Spin-polarized electrons in a Landau level at ν = 5/11 with V₁ and V₅ repulsion: bounds in the thermodynamic limit

Spin-polarized electrons are restricted to a Landau level of the infinite plane, at filling ν = 5/11. Pairs of relative angular momentum m have the energies V₁ = 1, V₃ = 0 and V₅ = 0.5, and the others none. The magnetic length is 1. Bound e, the least energy per particle of a translation-invariant state.

Bounds are rounded outwards (lower ones down, upper ones up). Gaps come from the printed numbers.

Uniform Hartree–Fock has e₀ = 2ν Σ V_m = 15/11. Fourier components b_G of the local filling add Σ b_G² U(G)/(2ν), where U = 4 Σ V_m L_m(G²) exp(−G²/2) = (6 − 14 G² + 10 G⁴ − (10/3) G⁶ + (5/12) G⁸ − (1/60) G¹⁰) exp(−G²/2). These periodic states (the crystals are triangular), averaged over translations, bound e from above. Each shows its first shells with |b_G| > 0.002, with U at the unrounded G, and r collects the other shells and the rounding.
Stripes of wave number 2.1, G ≈ 2.10, 4.20, 6.30: e₀ + (11/10)·[2·0.315²·(−1.913) + 2·0.045²·(−0.524) + 2·0.097²·(−0.002) + r] ≤ 0.944, with r ≈ −0.0001.
Electron crystal, G ≈ 1.82, 3.15, 3.63: e₀ + (11/10)·[6·0.198²·(−1.573) + 6·0.044²·0.217 + 6·0.008²·(−0.178) + r] ≤ 0.959, with r ≈ −0.0003.
Two-electron bubbles, G ≈ 1.28, 2.22, 2.57: e₀ + (11/10)·[6·0.177²·(−0.861) + 6·0.031²·(−1.848) + 6·0.057²·(−1.007) + r] ≤ 1.152, with r ≈ −0.0003.
Three-electron bubbles, G ≈ 1.05, 1.82, 2.10: e₀ + (11/10)·[6·0.173²·(−0.665) + 6·0.039²·(−1.573) + 6·0.060²·(−1.913) + r] ≤ 1.158, with r ≈ −0.012.

The pair projector on m has the Fourier transform 4π L_m(q²) exp(−q²/2), with Laguerre's L_m. A positive-definite interaction costs at least its Hartree energy less its self-energy, which for that projector is ν − (−1)^m per particle. Pairs with even m don't occur, so their energies can be changed freely, and the others can be lowered. So use any pair energies w_m with w_m ≤ V_m for odd m and P(x) = Σ w_m L_m(x) ≥ 0 for x = q² ≥ 0. Then e ≥ −(6/11) Σ_even w_m + (16/11) Σ_odd w_m.
With w₀, …, w₆ = 1.779, 1, 1.349, 0, 0.51, 0.426, 0.126, Σ w_m L_m(x) = 5.19 − 8.624 x + 10.559 x²/2! − 8.82 x³/3! + 4.53 x⁴/4! − 1.182 x⁵/5! + 0.126 x⁶/6!. An exact root count shows P ≥ 0, with local minima of 0.00059 at q ≈ 1.34, 0.0047 at q ≈ 2.08 and 12 at q ≈ 4.68. So e ≥ (−6/11)·3.764 + (16/11)·1.426 ≥ 0.021.

The table gives the best such bound, with w_m to six places, as more m are used, so its rows are separate certificates that can beat the more coarsely rounded working above. It also describes the dual optimum (uncertified): the rings where P = 0, which carry all its structure factor, and its pairs per particle in each channel, which would be 10/11 without correlations.
m ≤ | e ≥ | gap | first rings, q | pairs, m = 1, 3, … | time
0 | 0.000 | 225% | – | – | 7 ms
2 | 0.000 | 225% | – | – | 0.1 s
4 | 0.000 | 225% | – | – | 0.1 s
6 | 0.024 | 219% | 1.34, 2.08, 4.69 | 0.02, 2.29, 0 | 0.4 s
8 | 0.024 | 219% | 1.34, 2.08, 4.69 | 0.02, 2.29, 0, 0.12 | 0.5 s
12 | 0.037 | 216% | 1.35, 2.09, 4.51 | 0.04, 2.25, 0, 0 | 0.5 s
20 | 0.058 | 211% | 1.41, 1.61, 2.11 | 0.01, 2.25, 0.09, 0.15 | 0.6 s
32 | 0.061 | 210% | 1.43, 1.59, 2.11 | 0.01, 2.25, 0.11, 0.15 | 0.9 s
So 0.061 ≤ e ≤ 0.944, with the lower bound from the row m ≤ 32, whose own certificate isn't printed. Gaps are shares of e₀ − 0.944 ≈ 0.42, and include the trial state's error.

Other fillings, with m ≤ 20:
ν | e ≥ | e ≤ | best state tried
1/6 | 0.000 | 0.073 | electron crystal
1/4 | 0.000 | 0.310 | stripes of wave number 2.1
1/3 | 0.000 | 0.535 | stripes of wave number 2.1
2/5 | 0.000 | 0.751 | stripes of wave number 2.1
1/2 | 0.295 | 1.089 | electron crystal